The Neumann gap of a polyomino of 19 squares

· · · · A · ·
· · B C D E ·
· · F G H I ·
J K L M N O P
· Q · R · · ·
· S · · · · ·

With ∂ψ/∂n = 0 on the boundary of these 19 unit squares, the continuum −∇² has λ₁ = 0. Bound λ₂. Refine the bounds with high-order elements.

Bounds are rounded outwards (lower ones down, upper ones up). Widths come from the printed bounds.

Let m be the mean of ψ on a square. Over adjacent pairs, Σ(m − m′)² ≤ ∫|∇ψ|², and the variance within the squares is at most ∫|∇ψ|²/π². Adding the variances between and within them gives 1/λ₂ ≤ 1/a + 1/π², where a is the gap of the squares' graph Laplacian.

Dropping BF, DH, EI, LM, MN and NO leaves a tree. Join every pair of squares by its path. By Cauchy–Schwarz, 19/a is at most the largest total length of the paths through one link.

link | smaller side | sizes | each side's summed distances to it | total length
FG | FJKLQS | 6, 13 | 13, 26 | 6×13 + 13×13 + 6×26 = 403
FL | JKLQS | 5, 14 | 8, 39 | 5×14 + 14×8 + 5×39 = 377
GH | HINOP | 5, 14 | 7, 33 | 5×14 + 14×7 + 5×33 = 333
KL | JKQS | 4, 15 | 4, 53 | 4×15 + 15×4 + 4×53 = 332
CG | ABCDE | 5, 14 | 6, 34 | 5×14 + 14×6 + 5×34 = 324
HI | IOP | 3, 16 | 3, 48 | 3×16 + 16×3 + 3×48 = 240
CD | ADE | 3, 16 | 2, 49 | 3×16 + 16×2 + 3×49 = 227
KQ | QS | 2, 17 | 1, 69 | 2×17 + 17×1 + 2×69 = 189
IO | OP | 2, 17 | 1, 64 | 2×17 + 17×1 + 2×64 = 179
GM | MR | 2, 17 | 1, 42 | 2×17 + 17×1 + 2×42 = 135
QS | S | 1, 18 | 0, 86 | 18 + 86 = 104
OP | P | 1, 18 | 0, 81 | 18 + 81 = 99
JK | J | 1, 18 | 0, 71 | 18 + 71 = 89
AD | A | 1, 18 | 0, 66 | 18 + 66 = 84
DE | E | 1, 18 | 0, 66 | 18 + 66 = 84
MR | R | 1, 18 | 0, 59 | 18 + 59 = 77
BC | B | 1, 18 | 0, 53 | 18 + 53 = 71
HN | N | 1, 18 | 0, 53 | 18 + 53 = 71

So a ≥ 19/403 and λ₂ ≥ 0.0469. The full Laplacian has the diagonal (1, 2, 3, 4, 2, 3, 4, 4, 3, 1, 3, 3, 4, 3, 3, 1, 2, 1, 1). With 0.138 taken off it, the pivots are 0.862, 1.86, 2.32, 2.27, 1.42, 2.17, 2.56, 2.59, 1.38, 0.862, 1.70, 1.57, 2.07, 1.06, −0.859, 2.03, 1.18, 0.873, 0.0034. Only O's is negative, so a > 0.138 and λ₂ ≥ 0.136. From above, try a bilinear ψ with these corner values:

  ·   ·   ·   ·  −9  −8   ·   ·
  ·   ·  −2  −4  −7  −8  −9   ·
  ·   ·  −1  −2  −5  −8  −9   ·
 18  16   7   1  −4  −8 −10 −11
 18  17  13   1  −3  −8 −10 −11
  ·  21  21  −2  −1   ·   ·   ·
  ·  23  23   ·   ·   ·   ·   ·

Summed from A to S, ∫|∇ψ|² = (10 + 28 + 78 + 34 + 6 + 280 + 124 + 76 + 16 + 16 + 352 + 576 + 124 + 124 + 24 + 6 + 256 + 40 + 24)/6 = 1097/3, ∫ψ² = (2308 + 196 + 768 + 1780 + 2604 + 190 + 286 + 1444 + 2764 + 10720 + 6490 + 1368 + 118 + 1252 + 2928 + 3972 + 11788 + 70 + 17436)/36 = 34241/18 and ∫ψ = 7/4. Without its mean, ψ gives λ₂ ≤ 0.193. On triangles of diameter h, Crouzeix–Raviart elements with Liu's correction, and conforming linear ones, give these lower and upper bounds:

h | edges | lower | upper | width/upper | time
1 | 128 | 0.152 | 0.196 | 22% | 10 ms
1/2 | 484 | 0.164 | 0.182 | 9.9% | 20 ms
1/4 | 1880 | 0.1689 | 0.1758 | 3.9% | 40 ms
1/8 | 7408 | 0.1709 | 0.1737 | 1.6% | 0.3 s (also bounding λ₃ to λ₆)

The finest mesh also proves λ₃ ≥ ρ = 0.533. For a normalized trial state u of energy Λ < ρ and a field σ with div σ = −Λu and σ·n = 0 on the walls, let η² = ∫|σ − ∇u|². Lehmann–Goerisch gives 1/λ₂ ≤ 1/Λ + ρη²/(Λ²(ρ − Λ)).

degree | triangles | η² | lower | upper Λ | width/upper | time
2 | 76 | 0.0054 | 0.1683 | 0.1761 | 4.4% | 20 ms
3 | 268, graded | 6.7×10⁻⁵ | 0.172244 | 0.1723437 | 0.058% | 40 ms
4 | 460, graded | 1.9×10⁻⁶ | 0.1722932 | 0.1722961 | 0.0017% | 0.1 s